Finite-size gap criteria for a 4-state chain with a matrix-product ground state

On an infinite chain with the states |0⟩, |1⟩, |2⟩, |3⟩, Ω has amplitudes ⋯A(s₁)A(s₂)⋯, where
A(0) = [[0,1,0], [0,0,0], [1,0,0]]
A(1) = [[0,0,0], [1,0,0], [0,0,0]]
A(2) = [[0,0,0], [0,1,0], [0,0,0]]
A(3) = [[0,1,0], [0,0,−1], [−1,0,0]]
In H = Σhᵢ, each h projects 2 adjacent sites on the kernel of their density matrix in Ω. Bound the bulk gap Δ.

All bounds are rounded outwards (lower ones down, upper ones up). The percentage width comes from the printed bounds.

The nonzero entries of A(s₁)A(s₂) give the 2-site states that occur in Ω:
(1,1): |01⟩ + |31⟩
(1,2): |02⟩ + |32⟩
(1,3): −|03⟩ − |33⟩
(2,1): |21⟩ − |30⟩ + |33⟩
(2,2): |10⟩ + |13⟩ + |22⟩
(2,3): −|23⟩
(3,2): |00⟩ + |03⟩ − |30⟩ − |33⟩
They span 7 of 16 dimensions. Products of length 3 span all 3×3 matrices and 4 sites have exactly 9 zero-energy states. So on any longer stretch those differ only by their end indices, and Ω is the infinite chain's only one. The range of h is the orthogonal complement, spanned by these orthogonal vectors (squared norms in brackets):
φ₁ = |11⟩ (1)
φ₂ = |12⟩ (1)
φ₃ = |20⟩ (1)
φ₄ = |00⟩ + |21⟩ + |30⟩ (3); φ₅ = 5|00⟩ − 3|03⟩ − 4|21⟩ − |30⟩ + 3|33⟩ (60)
φ₆ = |01⟩ − |31⟩ (2)
φ₇ = |02⟩ − |32⟩ (2)
φ₈ = |10⟩ − |13⟩ (2); φ₉ = |10⟩ + |13⟩ − 2|22⟩ (6)

H² is H plus anticommutators, and only those of overlapping terms can be negative. Projectors obey {h₁,h₂} ≥ −c(h₁ + h₂), where c² is the largest eigenvalue x < 1 of h₁h₂. Its distinct blocks with such an x above 0, with the inner products of the unnormalized vectors:
φ₄|0⟩, φ₄|3⟩, φ₅|0⟩, φ₅|3⟩, φ₇|1⟩, φ₈|2⟩, φ₉|2⟩ against |0⟩φ₄, |3⟩φ₄, |0⟩φ₅, |3⟩φ₅, |1⟩φ₇, |2⟩φ₈, |2⟩φ₉: [[1,1,5,5,0,1,1], [0,0,−3,−3,0,−1,1], [2,2,28,−8,0,−4,−4], [0,0,−24,12,0,4,−4], [1,−1,−4,4,0,0,0], [0,0,0,0,2,0,0], [0,0,0,0,0,0,4]]; (x − 1)²(5625x⁴ − 10825x³ + 6779x² − 1483x + 66) = 0; x = 0.868
φ₄|1⟩, φ₅|1⟩ against |2⟩φ₁, |0⟩φ₆, |3⟩φ₆: [[1,1,1], [−4,8,−4]]; (5x − 3)(x − 1) = 0; x = 3/5
φ₂|1⟩, φ₈|0⟩, φ₈|3⟩, φ₉|0⟩, φ₉|3⟩ against |2⟩φ₃, |1⟩φ₄, |1⟩φ₅: [[0,1,−4], [0,0,6], [0,0,−6], [−2,2,4], [0,0,0]]; (15x − 2)(x − 1)² = 0; x = 2/15
φ₃|0⟩, φ₃|3⟩, φ₈|1⟩, φ₉|1⟩ against |2⟩φ₄, |2⟩φ₅, |1⟩φ₆: [[1,5,0], [0,−3,0], [0,0,2], [−2,8,0]]; (x − 1)(60x² − 78x + 23) = 0; x = (39 + √141)/60
φ₃|1⟩ against |2⟩φ₆: [[1]]; 2x − 1 = 0; x = 1/2
So c ≤ 0.932: H² ≥ (1 − 2c)H has coefficient −0.864 and fails.

Finite-size criteria. Let εₘ be the least nonzero level of m consecutive terms. Here ε₅ ≥ 0.0658, so for weights wⱼ the translates of (Σwⱼhⱼ)² sum to at least ε₅(Σwⱼ)²H/5, by Cauchy–Schwarz. That sum counts the products of terms n apart with weight qₙ = Σwⱼwⱼ₊ₙ. Compared with q₁H², it lacks only products of commuting terms, which are ≥ 0, and h² = h bounds its excess.
Knabe's flat weights: w = (1, 1, 1, 1, 1), q = (5, 4, 3, 2, 1), so 4H² + H ≥ (5²/5)·0.0658H, which is empty unless ε₅ > 1/5.
Gosset and Mozgunov's j(m + 1 − j): w = (5, 8, 9, 8, 5), q = (259, 224, 154, 80, 25), so 224H² + 35H ≥ (35²/5)·0.0658H, which is empty unless ε₅ > 1/7.

The transfer map E(X) = ΣA(s)XA(s)ᵀ is [[0,2,0], [1,1,1], [2,0,0]] on X₁₁,X₂₂,X₃₃ and [[0,−1,0], [0,0,1], [0,0,0]] on X₁₂,X₂₃,X₃₁ (likewise transposed). From x⁶(x³ − x² − 2x − 4) = 0 its top eigenvalue is λ = 2.468, with left eigenvector L = diag(1, 1.363, 0.5523) and right R = diag(1, 1.234, 0.8105). The next in modulus is 1.27e^(±0.70πi), so the correlation length is 1.51.

Upper bound. Superpose, with phases zˣ = e^(ikx), the states in which site x has B in place of A, where B(0) = 0, B(1) = 0, B(2) = e₂₂, B(3) = −2e₂₃ in matrix units eᵢⱼ. A term of H feels only the copies with B under it, and each φ with N ≠ 0 contributes (from unrounded λ, L and R, here and below):
φ | N = ⟨φ|BA + zAB⟩ | tr(N†LNR)/‖φ‖²
φ₄ | −e₂₁ | 0.4543
φ₅ | 4e₂₁ | 0.3634
φ₉ | (−2−2z)e₂₂ | 2.242 + 2.242 cos k
The sum 3.060 + 2.242 cos k, over λ²tr(LR) = 19.05, is the energy per site: 0.1018 at k = 2π/3. Less their component 0.504 along Ω, copies 0,1,2,3 sites apart overlap by 0.536, −0.0497, −0.171, 0.115, and the Fourier sum of all overlaps is the squared norm per site, 1.072. So Δ ≤ 0.0950. The single mode Σₓe^(ikx)(Oₓ − ⟨O⟩)Ω with O = |3⟩⟨1| and k = 0 gives 0.201. Optimizing B on 1, 2, 3 sites (27, 108, 432 parameters, 1 s) gives Δ ≤ 0.0859, 0.0666, 0.0649 at k = 17π/24.

The lower bounds from each length follow, but no length makes a finite-size criterion positive. A semidefinite program also finds a γ for which H² − γH splits into positive m-term pieces and positive distant products, so Δ ≥ γ.
m | largest matrix | εₘ ≥ | unknowns in the program | γ | seconds
2 | 15 | 0.0683 | 11 | fails (≈ −0.59) | 0.04
3 | 41 | 0.0647 | 181 | fails (≈ −0.047) | 0.2
4 | 128 | 0.0636 | 2314 | 0.0394 | 5
5 | 431 | 0.0658 | – | not run | 0.4

So 0.0394 ≤ Δ ≤ 0.0649, a width of 39% of the upper bound.